Ising chain, with J₁, J₃, K, L and h

An infinite chain has spins σ = ±1. The energy is the sum over i of w = J₁σᵢ₋₁σᵢ + J₃σᵢ₋₃σᵢ + Kσᵢ₋₂σᵢ₋₁σᵢ + Lσᵢ₋₄σᵢ₋₂σᵢ − hσᵢ. Bound the least energy per site, E₀, over all sequences, for (J₁, J₃, K, L, h) = (1, −1, −2, 2, 1), (1, 1, −1, 2, 7) and (−1, 3, 2, 2, 2).

A sequence is a walk v → v′ on 16 states, the last four symbols, and w(x) is the cost of appending x. For any function u, u(v′) − u(v) telescopes, so E₀ ≥ min [w + u(v′) − u(v)] over all steps. Any cycle's mean cost is an upper bound, and the best u reaches the minimum mean cycle.

For (1, −1, −2, 2, 1), no step is cheaper than appending + to ++−−, so E₀ ≥ −1 − 1 − 2 − 2 − 1 = −7. Howard's policy iteration chooses one step p from each state, at first the cheapest. It keeps the best cycle, reroutes the states that miss it, and solves u(v) = w − (cycle mean) + u(v′) along p. The next round takes the steps of least w + u(v′). The table gives each round's p, after rerouting, and its u.

v | w(+) | w(−) | p₁ | u₁ | p₂ | u₂ | p₃ | u₃
++++ | −1 | 1 | − | 6/5 | − | 0 | − | 0
+++− | 1 | −1 | − | −2 | − | −10/3 | − | −10/3
++−+ | −1 | 1 | + | 14/5 | + | 2 | + | 2
++−− | −7 | 7 | + | −16/5 | + | −14/3 | + | −14/3
+−++ | 1 | −1 | + | 8/5 | + | 2/3 | + | 2/3
+−+− | 3 | −3 | − | 0 | − | −4/3 | − | −4/3
+−−+ | 1 | −1 | − | 8/5 | + | 0 | + | 0
+−−− | −5 | 5 | + | −26/5 | + | −6 | + | −6
−+++ | −5 | 5 | + | −8/5 | + | −8/3 | + | −8/3
−++− | −3 | 3 | + | 2 | + | 4/3 | − | 2/3
−+−+ | 3 | −3 | − | −4/5 | − | −2 | − | −2
−+−− | −3 | 3 | + | 4/5 | + | −2/3 | + | −2/3
−−++ | −3 | 3 | + | −12/5 | + | −10/3 | + | −10/3
−−+− | −1 | 1 | + | 2/5 | + | −2/3 | + | −2/3
−−−+ | 5 | −5 | − | −12/5 | − | −10/3 | − | −10/3
−−−− | −1 | 1 | + | −6/5 | + | −2 | + | −2

Gaps are relative to the full range of the energy per site, from the minimum to the maximum mean cycle, 6.
Round 1: repeating (−+−+−) gives E₀ ≤ −11/5. A worst step, +−−+ → −−++, gives E₀ ≥ 1 − 12/5 − 8/5 = −3, a gap of 13%.
Round 2: repeating (−−++++) gives E₀ ≤ −7/3. The worst step, −++− → ++−−, gives E₀ ≥ 3 − 14/3 − 4/3 = −3, a gap of 11%.
Round 3: repeating (−−++++) gives E₀ ≤ −7/3. Take u = u₃. Then no excess Δ = w + u(v′) − u(v) + 7/3 is negative:

v | u | Δ(+) | Δ(−)
++++ | 0 | 4/3 | 0
+++− | −10/3 | 26/3 | 0
++−+ | 2 | 0 | 0
++−− | −14/3 | 0 | 8
+−++ | 2/3 | 0 | 4/3
+−+− | −4/3 | 14/3 | 0
+−−+ | 0 | 0 | 2/3
+−−− | −6 | 0 | 34/3
−+++ | −8/3 | 0 | 20/3
−++− | 2/3 | 2/3 | 0
−+−+ | −2 | 8 | 0
−+−− | −2/3 | 0 | 0
−−++ | −10/3 | 0 | 28/3
−−+− | −2/3 | 0 | 10/3
−−−+ | −10/3 | 22/3 | 0
−−−− | −2 | 0 | 10/3

Δ vanishes along ++−− → +−−+ → −−++ → −+++ → ++++ → +++− → ++−−, which repeats (++++−−), so E₀ = (J₁ − J₃ + K − 3L − h)/3 = −7/3. The only other such cycle, (+−+−−−), shares no state with it, so there is no residual entropy. Now vary K alone. As E₀ is concave, certificates at the crossings and limits (not shown) prove the whole table.

a ground state | E₀ | range
(+) | 1 + K | K ≤ −5
(+−+−−) | (3K − 5)/5 | −5 ≤ K ≤ −5/2
(++++−−) | (K − 5)/3 | −5/2 ≤ K ≤ −3/2
(++−) | (−11 − 3K)/3 | K ≥ −3/2

For (1, 1, −1, 2, 7), no step is cheaper than appending + to +−−−, so E₀ ≥ −1 − 1 − 1 − 2 − 7 = −12.

v | w(+) | w(−) | p₁ | u₁ | p₂ | u₂ | p₃ | u₃
++++ | −4 | 4 | + | 0 | + | 0 | − | 0
+++− | −4 | 4 | + | −8 | − | −12 | − | −26/3
++−+ | −6 | 6 | + | −8 | + | −8 | + | −6
++−− | −10 | 10 | + | −20 | + | −20 | + | −52/3
+−++ | −6 | 6 | + | −6 | + | −6 | + | −14/3
+−+− | −6 | 6 | + | −6 | + | −6 | + | −10/3
+−−+ | −8 | 8 | + | −14 | + | −14 | + | −12
+−−− | −12 | 12 | + | −18 | + | −18 | + | −46/3
−+++ | −8 | 8 | + | −4 | + | −4 | + | −10/3
−++− | −8 | 8 | + | −12 | + | −12 | + | −28/3
−+−+ | −2 | 2 | + | −4 | + | −4 | + | −2
−+−− | −6 | 6 | + | −16 | + | −16 | + | −40/3
−−++ | −10 | 10 | + | −10 | + | −10 | + | −26/3
−−+− | −10 | 10 | + | −10 | + | −10 | + | −22/3
−−−+ | −4 | 4 | + | −10 | + | −10 | + | −8
−−−− | −8 | 8 | + | −14 | + | −14 | + | −34/3

Gaps are relative to the full range, 38/3.
Round 1: repeating (+) gives E₀ ≤ −4. The worst step, +++− → ++−−, gives E₀ ≥ 4 − 20 + 8 = −8, a gap of 32%.
Round 2: repeating (+) gives E₀ ≤ −4. The worst step, ++++ → +++−, gives E₀ ≥ 4 − 12 = −8, a gap of 32%.
Round 3: repeating (−−++++) gives E₀ ≤ −14/3. Take u = u₃. Then no excess Δ = w + u(v′) − u(v) + 14/3 is negative:

v | u | Δ(+) | Δ(−)
++++ | 0 | 2/3 | 0
+++− | −26/3 | 10/3 | 0
++−+ | −6 | 0 | 40/3
++−− | −52/3 | 0 | 50/3
+−++ | −14/3 | 0 | 6
+−+− | −10/3 | 0 | 2/3
+−−+ | −12 | 0 | 52/3
+−−− | −46/3 | 0 | 62/3
−+++ | −10/3 | 0 | 22/3
−++− | −28/3 | 0 | 14/3
−+−+ | −2 | 0 | 16/3
−+−− | −40/3 | 0 | 26/3
−−++ | −26/3 | 0 | 14
−−+− | −22/3 | 0 | 26/3
−−−+ | −8 | 0 | 28/3
−−−− | −34/3 | 0 | 38/3

Δ vanishes along ++−− → +−−+ → −−++ → −+++ → ++++ → +++− → ++−−, which repeats (++++−−), so E₀ = (J₁ − J₃ + K − 3L − h)/3 = −14/3. No other cycle ties. A cheapest fault, …(++++−−) +++++−− (++++−−)…, pays 2/3 on ++++ → ++++. Now vary h ≥ 0 alone.

a ground state | E₀ | range
(+−+−−−) | (h − 9)/3 | 0 ≤ h ≤ 1
(++++−−) | (−7 − h)/3 | 1 ≤ h ≤ 8
(+) | 3 − h | h ≥ 8

For (−1, 3, 2, 2, 2), no step is cheaper than appending + to +−−+, so E₀ ≥ −1 − 3 − 2 − 2 − 2 = −10.

v | w(+) | w(−) | p₁ | u₁ | p₂ | u₂ | p₃ | u₃
++++ | 4 | −4 | − | 0 | − | 0 | − | 0
+++− | 2 | −2 | − | 4/7 | − | 4/7 | − | 4/7
++−+ | −4 | 4 | + | 30/7 | + | 30/7 | + | 30/7
++−− | 2 | −2 | − | −6/7 | − | −6/7 | − | −6/7
+−++ | −2 | 2 | + | 34/7 | + | 34/7 | + | 34/7
+−+− | −4 | 4 | + | 54/7 | − | 18/7 | − | 18/7
+−−+ | −10 | 10 | + | −40/7 | + | −40/7 | + | −40/7
+−−− | −4 | 4 | + | −16/7 | + | −16/7 | + | −16/7
−+++ | 0 | 0 | + | 24/7 | + | 24/7 | + | 24/7
−++− | −2 | 2 | + | 40/7 | − | 32/7 | − | 32/7
−+−+ | 0 | 0 | + | 58/7 | + | 58/7 | − | 6
−+−− | 6 | −6 | − | −34/7 | − | −34/7 | − | −34/7
−−++ | −6 | 6 | + | 6/7 | + | 6/7 | + | 6/7
−−+− | −8 | 8 | + | 26/7 | + | 26/7 | + | 10/7
−−−+ | −6 | 6 | + | −12/7 | + | −12/7 | + | −12/7
−−−− | 0 | 0 | + | 12/7 | + | 12/7 | + | 12/7

Gaps are relative to the full range, 80/7.
Round 1: repeating (−−−++++) gives E₀ ≤ −24/7. The worst step, +−+− → −+−−, gives E₀ ≥ 4 − 34/7 − 54/7 = −60/7, a gap of 45%.
Round 2: repeating (−−−++++) gives E₀ ≤ −24/7. The worst step, −+−+ → +−+−, gives E₀ ≥ 18/7 − 58/7 = −40/7, a gap of 20%.
Round 3: repeating (−−−++++) gives E₀ ≤ −24/7. Take u = u₃. Then no excess Δ = w + u(v′) − u(v) + 24/7 is negative:

v | u | Δ(+) | Δ(−)
++++ | 0 | 52/7 | 0
+++− | 4/7 | 64/7 | 0
++−+ | 30/7 | 0 | 40/7
++−− | −6/7 | 4/7 | 0
+−++ | 34/7 | 0 | 36/7
+−+− | 18/7 | 20/7 | 0
+−−+ | −40/7 | 0 | 144/7
+−−− | −16/7 | 0 | 80/7
−+++ | 24/7 | 0 | 4/7
−++− | 32/7 | 8/7 | 0
−+−+ | 6 | 16/7 | 0
−+−− | −34/7 | 60/7 | 0
−−++ | 6/7 | 0 | 92/7
−−+− | 10/7 | 0 | 36/7
−−−+ | −12/7 | 0 | 88/7
−−−− | 12/7 | 0 | 24/7

Δ vanishes along +−−− → −−−+ → −−++ → −+++ → ++++ → +++− → ++−− → +−−−, which repeats (++++−−−), so E₀ = (3J₁ − 5J₃ + K − 3L − h)/7 = −24/7. No other cycle ties. A cheapest fault, …(++++−−−) +++−−− (++++−−−)…, pays 4/7 on −+++ → +++−. Now vary h ≥ 0 alone.

a ground state | E₀ | range
(+++−−−) | −10/3 | 0 ≤ h ≤ 4/3
(++++−−−) | (−22 − h)/7 | 4/3 ≤ h ≤ 5/2
(++++−−) | (−8 − h)/3 | 5/2 ≤ h ≤ 17/2
(++++−) | (−2 − 3h)/5 | 17/2 ≤ h ≤ 16
(+) | 6 − h | h ≥ 16